Bottom of the lowest band, from local energies, in a body-centred tetragonal lattice with space group I4₁md

A particle in the infinite continuum has H = −∇² + V, where

V = −0.6 C₁ + 0.8 C₂
C₁ = cos x cos z − cos y sin z
C₂ = cos x cos y cos 2z

The coordinates are the phases bᵢ·r of the conventional cell's reciprocal basis, so ∇² = ∂x² + ∂y² + 0.75∂z², with energies in units of ħ²b₁²/2m. Reciprocal vectors G = (h, j, l) have integer entries with h + j + l even, and |G|² = h² + j² + 0.75l². Bound the least energy E₀, which is measured from V's mean.

Bounds are rounded outwards (lower ones down, upper ones up). Percentages come from the printed numbers.

Term by term V ≥ −(0.6×2 + 0.8×1) = −2, and subdividing the cell proves V ≥ v = −1.45. To improve on E₀ ≥ −1.45, write H = (∇ + ∇S)†·(∇ + ∇S) + ε, with S real and periodic. Here ε = V + ∇²S − |∇S|² is the local energy of exp(−S). The first term is nonnegative and annihilates exp(−S), so min ε ≤ E₀ ≤ max ε (Barta).

Build S from C₁ and C₂. Each symmetrized wave C below has −∇²C = tC, so its coefficient in ∇Cᵢ·∇Cⱼ is that in CᵢCⱼ times (tᵢ + tⱼ − t)/2.

wave | t | size at most
C₁ | 1.75 | 2
C₂ | 5 | 1
C₃ = cos x sin z + cos y cos z | 1.75 | 2
C₄ = cos 2x + cos 2y | 4 | 2
C₅ = cos x cos y sin 2z | 5 | 1
C₆ = cos 2x cos y cos z + cos x cos 2y sin z | 5.75 | 2
C₇ = cos 2x cos 2z − cos 2y cos 2z | 7 | 2
C₈ = cos x sin 3z − cos y cos 3z | 7.75 | 2
C₉ = cos 2x cos 2y | 8 | 1
C₁₀ = cos 2x cos y cos 3z − cos x cos 2y sin 3z | 11.75 | 2
C₁₁ = cos 4z | 12 | 1
C₁₂ = cos 2x cos 4z + cos 2y cos 4z | 16 | 2
C₁₃ = cos 2x cos 2y cos 4z | 20 | 1

C₁² = 1/2 + (1/4) C₄ − C₅ + (1/4) C₇, so |∇C₁|² = 7/8 − (1/16) C₄ + (3/4) C₅ − (7/16) C₇
C₁C₂ = (1/4) C₃ + (1/4) C₆ − (1/4) C₈ + (1/4) C₁₀, so ∇C₁·∇C₂ = (5/8) C₃ + (1/8) C₆ + (1/8) C₈ − (5/8) C₁₀
C₂² = 1/8 + (1/8) C₄ + (1/8) C₉ + (1/8) C₁₁ + (1/8) C₁₂ + (1/8) C₁₃, so |∇C₂|² = 5/8 + (3/8) C₄ + (1/8) C₉ − (1/8) C₁₁ − (3/8) C₁₂ − (5/8) C₁₃

For S = s₁C₁ + s₂C₂, ε has mean −0.875 s₁² − 0.625 s₂², and its terms include C₁ times −0.6 − 1.75 s₁ and C₂ times 0.8 − 5 s₂.

The coefficients −12/35 and 0.16 would make ∇²S cancel V. Tuned for a term-by-term estimate, S = −0.34 C₁ + 0.16 C₂ gives
ε = −0.11715 − 0.005 C₁ + 0.068 C₃ − 0.002375 C₄ − 0.0867 C₅ + 0.0136 C₆ + 0.050575 C₇ + 0.0136 C₈ − 0.0032 C₉ − 0.068 C₁₀ + 0.0032 C₁₁ + 0.0096 C₁₂ + 0.016 C₁₃.
The waves add up to at most 0.5706 in size, so E₀ ≥ −0.688.

Tuned for the true minimum, S = −0.24 C₁ + 0.16 C₂ gives
ε = −0.0664 − 0.18 C₁ + 0.048 C₃ − 0.006 C₄ − 0.0432 C₅ + 0.0096 C₆ + 0.0252 C₇ + 0.0096 C₈ − 0.0032 C₉ − 0.048 C₁₀ + 0.0032 C₁₁ + 0.0096 C₁₂ + 0.016 C₁₃.
Subdivision proves −0.348 ≤ ε ≤ 0.23 everywhere.

Since min ε is concave in S, it can be maximized numerically, and then proved by subdivision. The listed waves join S in order of their terms' sizes in the last ε above. The shortfall is measured from the upper end of −0.1175 ≤ E₀ ≤ −0.1174, which Ritz's method and a Schur complement give in 607 fully symmetric functions (the ground state is positive, so it has that symmetry).

waves in S | rounded coefficients of C₁, C₂ | E₀ ≥ | relative shortfall | time
C₁ and C₂ | −0.24, 0.15 | −0.345 | 194% | 54 ms
+ C₃, C₁₀ | −0.29, 0.15 | −0.220 | 87% | 0.1 s
+ C₅, C₆, C₇ | −0.34, 0.15 | −0.174 | 48% | 0.3 s
+ C₄, C₈, C₉, C₁₁, C₁₂, C₁₃ | −0.33, 0.15 | −0.143 | 22% | 0.6 s
+ 13 more from the previous row's ε | −0.33, 0.15 | −0.138 | 18% | 0.9 s

The dual of the first row minimizes the energy over densities subject only to the uncertainty relation ⟨−∇²⟩ ≥ (49/64) ⟨C₁⟩²/⟨7/8 − (1/16) C₄ + (3/4) C₅ − (7/16) C₇⟩ and those for other mixtures of C₁ and C₂. These means are uncertified:

mean of | relaxed density | ground state
C₁ | 0.56 | 0.33
C₂ | −0.29 | −0.05
−∇² | 0.23 | 0.11

Second-order perturbation theory gives −0.6²×(1/2)/1.75 − 0.8²×(1/8)/5 ≈ −0.11886, which is provably too low, by about 1.2% of |E₀|.